A stack of two layers of electrons

Fermions with the Coulomb interaction fill parallel planes, each with density 1/(πr_s²) and a neutralizing background in that plane, with no tunnelling. In Hartree units, we bound the ground-state energy per particle, ε, for d = 20, 40 and 80.

Layer | Height z | Charge | r_s | Flavours | Principal masses
1 | 0 | −1 | 50 | 6 | 1, 5
2 | d | −1 | 30 | 4 | 1

Bounds on ε are rounded outwards (lower ones down, upper ones up). Gaps and the trial's gain come from the printed numbers.

A layer with ν flavours has kinetic energy at least t = 1/(ν m r_s²), and its Fermi sea has the exchange energy −8/(3π√ν r_s), with m the masses' geometric mean and exchange reduced by the ellipse. From above, each layer is independently a sea, a polarized sea or a crystal (a polarized determinant of Gaussians on a triangular lattice). Let x be its share of the particles.

Layer | Share x | t | Exchange | Best state | Kinetic | Potential
1 | 9/34 | 0.0000298 | −0.00666 | crystal | 0.00108 | −0.02119
2 | 25/34 | 0.000278 | −0.0141 | crystal | 0.00308 | −0.03426
So Σxt = 0.00021 and ε ≤ −0.0282.

From below (Onsager, Lieb–Narnhofer), smear each charge of layer i, and its background, over a ball of radius Rᵢ, and let zᵢⱼ be the layers' distances. By Newton's theorem that can only lower repulsion. The smeared energy is positive, once the self-energies 3x/(5R) are added. A sheet's potential is −2πn|z|, so unsmearing the backgrounds costs xᵢ⟨|zᵢⱼ + h − h′| − zᵢⱼ⟩/r_s,j² for each ordered pair of layers, h and h′ being heights in their balls. Within a layer that's 18xR/(35r_s²). For hollow shells 3/5 and 18/35 become 1/2 and 2/3.

d = 20 | 1 | 2
R | 33 | 29
R/r_s | 0.66 | 0.97
self-energy | 0.00481 | 0.01521
own background | 0.00180 | 0.01218
The overlap 1–2 (33 + 29 > 20) costs 0.00186. So ε ≥ 0.00021 − 0.02002 − 0.01398 − 0.00186, which certifies −0.0357.

d = 40 | 1 | 2
R | 42 | 31
R/r_s | 0.84 | 1.0
self-energy | 0.00378 | 0.01423
own background | 0.00229 | 0.01303
The overlap 1–2 (42 + 31 > 40) costs 0.00036. So ε ≥ 0.00021 − 0.01801 − 0.01532 − 0.00036, which certifies −0.0335.

d = 80 | 1 | 2
R | 54 | 32
R/r_s | 1.1 | 1.1
self-energy | 0.00294 | 0.01379
own background | 0.00294 | 0.01345
The overlap 1–2 costs less than 0.00001. So ε ≥ 0.00021 − 0.01673 − 0.01639 − 0.00001, which certifies −0.0330.

ε ≥ | d = 20 | d = 40 | d = 80
equal shells | −0.0373 (R = 24) | −0.0352 (R = 27) | −0.0349 (R = 29)
unequal shells | −0.0373 | −0.0348 | −0.0343
unequal balls | −0.0357 | −0.0335 | −0.0330
best gap/0.0284, the trial's gain over Σxt | 26% | 19% | 17%